A three-state model of the O1–N3 spin correlation in oxazole, bounded by hand

Oxazole, C₃H₃NO, is the planar ring O–CH–N–CH–CH, numbered 1 to 5 in that order. The ring atoms lie on a circle in the yz plane, with z pointing from its centre to O1 and numbers increasing from +z towards +y, and outside bonds are radial. It has O1–C2 = 1.35, C2–N3 = 1.30, N3–C4 = 1.37, C4–C5 = 1.38, C5–O1 = 1.34 and C–H = 1.09 Å. Take the Coulomb Hamiltonian Ĥ of 6 π electrons (30 more are frozen) in 5 orbitals: π₁² π₂² π₃² of Hartree–Fock (RHF) in cc-pVDZ, and the 2 virtual π combinations closest to the STO-3G space. A is the O1–N3 spin correlation, the scalar product of the π spins on the two atoms. Atomic orbitals are the valence STO-3G functions, projected on the active orbitals and Löwdin-orthogonalized.

Keep only the RHF determinant Φ and the normalized parts π₃² → π₄² of ĤΦ and π₂² → π₄ π₅ of AΦ. In that order, rounding defines a finite model. With rows separated by semicolons, the energy above Φ's, in 0.01 Eh, is
H = [0, 8, 3; 8, 66, 0; 3, 0, 100],
and A = −0.02355 + 0.001B, with
B = [0, −5, 78; −5, 23, 0; 78, 0, −127].
Enclose ⟨B⟩ in the lowest eigenvector ψ of H, whose eigenvalue is E₀. Bounds are rounded outwards.

The bounds on s² and 2sΔ, and the second proof's energy U, are rounded up before they are used. Widths and the percentage come from the printed numbers.

Without its first row and column, H has Gershgorin discs that start at 66 and 100. By interlacing, its second eigenvalue is at least β = 66. The discs of B give −205 ≤ B ≤ 83. A trial vector with mean energy U and variance σ² is within an angle of ψ whose sine s obeys s² ≤ σ²/(σ² + (β − U)²). If B has mean b and variance Δ² in it, splitting ψ along and across it gives b − 2sΔ − s²(b + 205) ≤ ⟨B⟩ ≤ b + 2sΔ + s²(83 − b).

Φ itself has U = b = 0, σ² = 8² + 3² = 73 and Δ² = 5² + 78² = 6109. So s² ≤ 73/(73 + 66²) ≈ 0.0165, 2sΔ ≤ 20.1, and ⟨B⟩ lies in [−24, 22].

First-order perturbation theory gives (1, −8/66, −3/100), and 20 times that rounds to v = (20, −2, −1). Then v·v = 405, Hv = (−19, 28, −40) and Bv = (−68, −146, 1687), so U = −396/405 ≈ −0.97778, σ² = 2745/405 − U² ≈ 5.8217, b = −2755/405 ≈ −6.802 and Δ² = 2871909/405 − b² ≈ 7045. So s² ≤ 5.8217/(5.8217 + 66.978²) ≈ 0.00130, 2sΔ ≤ 6.06, and ⟨B⟩ lies in [−14, 0].

Correcting each entry but the first by its residual over H_ii − U gives (20, −2 − 26/67, −1 + 41/101), and 5 times that rounds to v = (100, −12, −3). Then v·v = 10153, Hv = (−105, 8, 0) and Bv = (−174, −776, 8181), so U = −10596/10153 ≈ −1.04363242, σ² = 11089/10153 − U² ≈ 0.0030209, b = −32631/10153 ≈ −3.214 and Δ² = 67561213/10153 − b² ≈ 6644. So s² ≤ 0.0030209/(0.0030209 + 67.044²) ≈ 6.73×10⁻⁷, 2sΔ ≤ 0.134, and ⟨B⟩ lies in [−3.35, −3.07].

A second proof needs no gap. If H + λB − L is positive, its mean in ψ gives λ⟨B⟩ ≥ L − E₀ ≥ L − U, with U = −1.04363 from the last v. Each L is just under the lowest eigenvalue of H + λB, found numerically, at the best of 12 round λ of each sign. For λ = 0.001 and L = −1.04692 that matrix is [1.04692, 7.995, 3.078; 7.995, 67.06992, 0; 3.078, 0, 100.91992]. Eliminating from the last row up, exactly but shown rounded, leaves [0.953043, 7.995; 7.995, 67.06992], and finally 0.953043 − 7.995²/67.06992 ≈ 7×10⁻⁶. All pivots are positive, so ⟨B⟩ ≥ (−1.04692 + 1.04363)/0.001 = −3.29.

For λ = −0.001 and L = −1.04057 that matrix is [1.04057, 8.005, 2.922; 8.005, 67.01757, 0; 2.922, 0, 101.16757]. Eliminating from the last row up, exactly but shown rounded, leaves [0.956175, 8.005; 8.005, 67.01757], and finally 0.956175 − 8.005²/67.01757 ≈ 7×10⁻⁶. All pivots are positive, so ⟨B⟩ ≤ (−1.04057 + 1.04363)/(−0.001) = −3.06.

The second proof's interval is 1.2 times narrower than the first proof's best. Together they put ⟨B⟩ in [−3.29, −3.07], and this model's ⟨A⟩ in [−0.02684, −0.02662]. Diagonalization (uncertified) gives E₀ = −1.04367, a second eigenvalue of 67.0 against β = 66, and ⟨B⟩ = −3.175, of whose size the width is 6.9%. With all ¹A′ states of these orbitals, ⟨A⟩ would be −0.0262; the bounds cover neither the truncation nor the rounding.